Second-order bounds on the dipole moment μ_z of ozonide

Ozonide, O₃⁻, lies in the yz plane, with z pointing from O along the bisector of its two equal bonds. It has O–O′ = 1.35 Å and ∠O′OO′ = 116°. Ĥ is the Coulomb Hamiltonian of 19 electrons (6 more are frozen) in 12 orbitals: 3a₁² 2b₂² 4a₁² 5a₁² 3b₂² 1b₁² 4b₂² 1a₂² 6a₁² 2b₁¹ of Hartree–Fock (ROHF) in aug-cc-pVDZ, and the 2 virtual combinations closest to the STO-3G space. Its rounded integrals define a finite-basis problem, not the continuum one. Energies are in Eh, with totals counted from E(ROHF) = −224.388 Eh. The spin-averaged Fock levels are 3a₁ −1.330 (59% on O), 2b₂ −1.049 (81% on O′), 4a₁ −0.785 (64% on O′), 5a₁ −0.452 (54% on O), 3b₂ −0.431 (64% on O′), 1b₁ −0.409 (59% on O′), 4b₂ −0.214 (99% on O′), 1a₂ −0.212 (100% on O′), 6a₁ −0.211 (83% on O′), 2b₁ 0.052 (61% on O), 7a₁ 0.643 (66% on O′) and 5b₂ 0.737 (56% on O′). Percentages are uncertified weights of orbitals on sets of like atoms and, below, of vectors in excitations i → a of the ROHF determinant (only the largest are listed).

ψ is the lowest of 2106 ²B₁ states (in C₂v), and A is the dipole moment μ_z, Σqz over all charges q, about the centre of nuclear charge (in D). Operators are projected on these states. Enclose ⟨A⟩ in ψ with a width quadratic in the error of the trial states φ: configuration interaction truncated by excitation rank. A sharp floor under the second level may be used. Bounds are rounded outwards. Widths are taken from the printed bounds; other table entries, intermediate steps and diagnostics use unrounded values.

As exceptions, shares of the width and ratios quoted in the text come from the printed numbers. The bound s on the sine of φ's angle to ψ is rounded up.

The one-electron matrix of A has the rounded eigenvalues −3.01, −2.83, −1.23 (×2), −1.06, −1.05, 0.46, 0.5, 0.84, 2.31, 2.38, 4.02, and the frozen electrons add 5×10⁻⁵. Filling the unrounded ones from either end with 10 up spins and 9 down spins gives A₋ = −14.9 ≤ A ≤ A₊ = 13.2. The second ²B₁ level (68% 1b₁ → 2b₁), rounded down, is β = 0.135. A verified Cholesky factorization of Ĥ − β plus a rank-one term proves that only ψ lies below it (this step needs the whole matrix, and is not timed below). Let E and a be the means in φ, r = (Ĥ − E)φ, σ = ‖r‖ and f = (A − a)φ. By Temple and Eckart, the sine of φ's angle to ψ is at most s = σ/√(σ² + (β − E)²).

For x ⊥ φ, subtracting [Ĥ, |x⟩⟨φ| − |φ⟩⟨x|] from A leaves ⟨A⟩ unchanged since ψ is an eigenstate (the hypervirial theorem). In φ, the mean becomes a′ = a − 2⟨r, x⟩ and the spread ρ = ‖f − Kx‖, where K is Ĥ − E projected off φ. Splitting ψ along and across φ then puts ⟨A⟩ between a′ ∓ 2sρ + s²(A∓ − a′ ∓ 2σ‖x‖), and solving Kx ≈ f removes the term linear in s.

CISDTQ has E = −0.1366 and σ = 0.01849, so s = 0.01849/√(0.01849² + 0.2716²) ≈ 0.0680. It has a = −1.083, ‖f‖ = 2.757 and ⟨r, f⟩ = −0.000591. On f, K has mean 0.91345 and root mean square 0.95015, so the best multiple is x = (0.91345/0.95015²) f = 1.01 f, with ρ = 2.757×√(1 − (0.91345/0.95015)²) ≈ 0.759. With x minimizing ρ among m vectors f, Kf, …:
m | ms | ρ | ‖x‖ | a′ | 2sρ | lower | upper
0 | – | 2.76 | 0 | −1.083 | 0.375 | −1.53 | −0.64
1 | 15 | 0.759 | 2.79 | −1.082 | 0.103 | −1.25 | −0.91
2 | 35 | 0.485 | 3.10 | −1.082 | 0.0659 | −1.22 | −0.94
4 | 59 | 0.290 | 3.43 | −1.082 | 0.0394 | −1.19 | −0.97
8 | 89 | 0.0542 | 3.86 | −1.082 | 0.00736 | −1.16 | −1.00
16 | 140 | 0.00168 | 3.90 | −1.082 | 0.000228 | −1.15 | −1.01
32 | 210 | 1.66×10⁻⁶ | 3.90 | −1.082 | 2.26×10⁻⁷ | −1.15 | −1.01

At m = 8 the bounds are −1.082 − 0.00736 − 0.00461×(13.82 + 0.14) and −1.082 + 0.00736 + 0.00461×(14.28 + 0.14). The two terms in ρ are then 9.2% of the width, against 84% at m = 0. The last x is 59% 1b₁ → 2b₁, 14% 3b₂ → 5b₂ and 9.5% 5a₁ → 7a₁, and its largest contributions to a′ − a are 0.00059 (5a₁² 3b₂² 1b₁ → 2b₁ 7a₁² 5b₂²), 0.00046 (3a₁ 5a₁ 3b₂² 1b₁ → 2b₁ 7a₁² 5b₂²) and 0.00040 (2b₂ 5a₁² 3b₂ 1b₁ → 2b₁ 7a₁² 5b₂²).

Diagonalization gives −1.08, from which these errors are counted. Each row uses the first m within 15% of its best width, and the last column divides its width by 0.180, the distance from ROHF's −1.262 to the uncertified true −1.082 (A₋ or A₊ marks a bound no better than that):
φ | dimension | σ | s | error of a | of the last a′ | width at m = 0 | m used | lower | upper | relative width
ROHF | 1 | 0.477 | 0.963 | −0.18 | 0.38 | 28 | 0 | A₋ | A₊ | 160
CIS | 16 | 0.473 | 0.961 | −0.20 | 0.39 | 28 | 0 | A₋ | A₊ | 160
CISD | 167 | 0.149 | 0.494 | −0.040 | 0.0038 | 14 | 4 | −5.1 | 3.1 | 46
CISDT | 738 | 0.117 | 0.403 | 0.00067 | 0.00031 | 9.1 | 4 | −3.8 | 1.7 | 31
CISDTQ | 1651 | 0.0185 | 0.0680 | −0.0016 | 1.8×10⁻⁵ | 0.89 | 8 | −1.16 | −1.00 | 0.89

For ROHF and CIS the commutator gains less than 15%. From CIS to CISDTQ, s falls 14-fold, the plain width 31-fold and the corrected one 180-fold. The ROHF value, −1.262, is first excluded by CISDTQ, and that proves that correlation in this space raises ⟨A⟩ by 0.11 to 0.26 D. ⟨A⟩ is negative, as CISDTQ is the first to prove. Of the uncertified shift, 0.180, changes of occupation (chiefly 3b₂ −0.046, 1b₁ −0.043, 2b₁ +0.071, 7a₁ +0.079 and 5b₂ +0.064) supply 0.121. The other 0.059 is off-diagonal, A_pq times the density matrix, with its largest terms from 1b₁–2b₁ (2×1.74×0.136 ≈ 0.47), 3b₂–5b₂ (2×1.64×(−0.0378) ≈ −0.12) and 5a₁–7a₁ (2×1.14×(−0.0414) ≈ −0.094).

Changing O–O′ from 1.35 Å, with new orbitals, CISDTQ gives:
O–O′ | ROHF | range | s | m | ρ | a′ | lower | upper
1.20 Å | −1.35 | [−13.9, 12.6] | 0.027 | 8 | 0.026 | −1.257 | −1.267 | −1.245
1.60 Å | −1 | [−16.9, 14.1] | 0.26 | 8 | 0.12 | −0.8 | −2.0 | 0.4
1.80 Å | −0.32 | [−18.7, 14.8] | 0.59 | 2 | 0.64 | −0.3 | −8 | 6
2.20 Å | 1.25 | [−22.2, 16.3] | 0.99 | 1 | 1.5 | 2 | A₋ | A₊